Rabi model with a Kerr term: lowest level of a sector

A doublet (σz = ±1, σ₊ = σ₋† = |↑⟩⟨↓|) couples to an untruncated oscillator a. In units of a's quantum,
H = a†a + 0.25σz + 0.1a†²a² + 0.6(a + a†)(σ₊ + σ₋).
Enclose the lowest energy E among the states that H connects to |0,↑⟩ (no quanta).

Bounds, which may include a small safety margin, are rounded outwards (lower ones down, upper ones up). Gaps, misses and percentage errors come from the printed numbers.

aσ₋ annihilates |0,↑⟩, and a†σ₋ and a†σ₊ alternately generate |0,↑⟩, |1,↓⟩, |2,↑⟩, |3,↓⟩, |4,↑⟩, …. In this chain d(n) = ⟨n|H|n⟩ and β(n) = ⟨n−1|H|n⟩², counting sites from 0.
|2j,↑⟩: d(2j) = 2j + 0.25 + 0.1(2j)(2j−1) = 0.4j² + 1.8j + 0.25, β(2j) = 0.36(2j).
|2j+1,↓⟩: d(2j+1) = (2j+1) − 0.25 + 0.1(2j+1)(2j) = 0.4j² + 2.2j + 0.75, β(2j+1) = 0.36(2j+1).
Thus d = 0.25, 0.75, 2.45, 3.35, 5.45, 6.75, 9.25, 10.95, … and β = 0, 0.36, 0.72, 1.08, 1.44, 1.8, 2.16, 2.52, ….

For any weight q > 0, a link can lower the energy by at most qψ(n)² + (β/q)ψ(n−1)², by a completed square. So H ≥ diag R, with R(n) = d(n) − q(n) − β(n+1)/q(n+1) and q(0) = 0. The weights q(2j) = 2j and q(2j+1) = 0.64(2j+1) give
R(2j) = 0.4j² + 1.8j + 0.25 − 2j − 0.5625 = 0.4j² − 0.2j − 0.3125,
R(2j+1) = 0.4j² + 2.2j + 0.75 − 0.64(2j+1) − 0.36 = 0.4j² + 0.92j − 0.25.
So R = −0.3125, −0.25, −0.1125, 1.07, 0.8875, … and E ≥ R(0) = −0.3125.

Now keep sites 0 to 4 exact. For the tail, q(2j) = 2j and q(2j+1) = 2j+1 give
R(2j) = 0.4j² + 1.8j + 0.25 − 2j − 0.36 = 0.4j² − 0.2j − 0.11,
R(2j+1) = 0.4j² + 2.2j + 0.75 − (2j+1) − 0.36 = 0.4j² + 0.2j − 0.61.
Beyond site 4, R(n) ≥ R(5) = 1.39 ≥ x = −0.26, so there the pivots of H − x, eliminated inwards by p(n) = d(n) − x − β(n+1)/p(n+1), are at least q(n). From q(5) = 5, rounding down:
p(4): 5.71 − 1.8/5 → 5.35
p(3): 3.61 − 1.44/5.35 → 3.34
p(2): 2.71 − 1.08/3.34 → 2.386
p(1): 1.01 − 0.72/2.386 → 0.708
p(0): 0.51 − 0.36/0.708 → 0.001
All are positive, so E ≥ −0.26. The state ψ = (20, −17, 6, −2) has Σψ² = 729 and Σdψ² = 100 + 216.75 + 88.2 + 13.4 = 418.35, and the links subtract 2(340√0.36 + 102√0.72 + 12√1.08) ≥ 606.04, so ⟨H⟩ ≤ (418.35 − 606.04)/729 ≤ −0.257.

The coupling lowers the level by S = d(0) − E ≈ 0.509. Each row is a separate certificate, whose pivots keep more digits than the worked ones.
last site kept | lower (pivots) | upper (chain cut there) | gap/S | time
1 | −0.29 | −0.14 | 0.29 | 4 ms
2 | −0.261 | −0.244 | 0.033 | 4 ms
3 | −0.2595 | −0.2578 | 0.0033 | 2 ms
4 | −0.259031 | −0.258948 | 1.6e-4 | 4 ms
5 | −0.2590090 | −0.2590056 | 6.7e-6 | 5 ms
6 | −0.259007781 | −0.259007697 | 1.7e-7 | 3 ms

The bound −0.3125 misses by 11% of S, of which 78% is ⟨R⟩ − R(0) and 22% the dropped squares. Uncertified, ⟨a†a⟩ ≈ 0.511 and ⟨σz⟩ ≈ 0.199.

Second-order perturbation theory about site 0 gives 0.25 − 0.36/0.5 ≈ −0.470, which is too low by 41% of S. Fourth order adds (0.36/0.5²)(0.36/0.5 − 0.72/2.2) ≈ 0.566, and the sum, 0.096, is too high by 70% of S. Without the even links (rotating-wave approximation) the lowest level is in the pair |0,↑⟩, |1,↓⟩, at 0.5 − √(0.25² + 0.36) ≈ −0.1500, which is too high by 21% of S.

With the couplings scaled by λ, new round weights, and the miss and S taken from each row's upper bound:
λ | bound from the least R | E | its miss/S
0.25 | 0.20500 | [0.20696, 0.20697] | 4.6%
0.5 | 0.0700 | [0.0939, 0.0940] | 15%
1.5 | −0.830 | [−0.730, −0.729] | 10%
2 | −1.450 | [−1.301, −1.300] | 9.7%
3 | −3.042 | [−2.730, −2.729] | 11%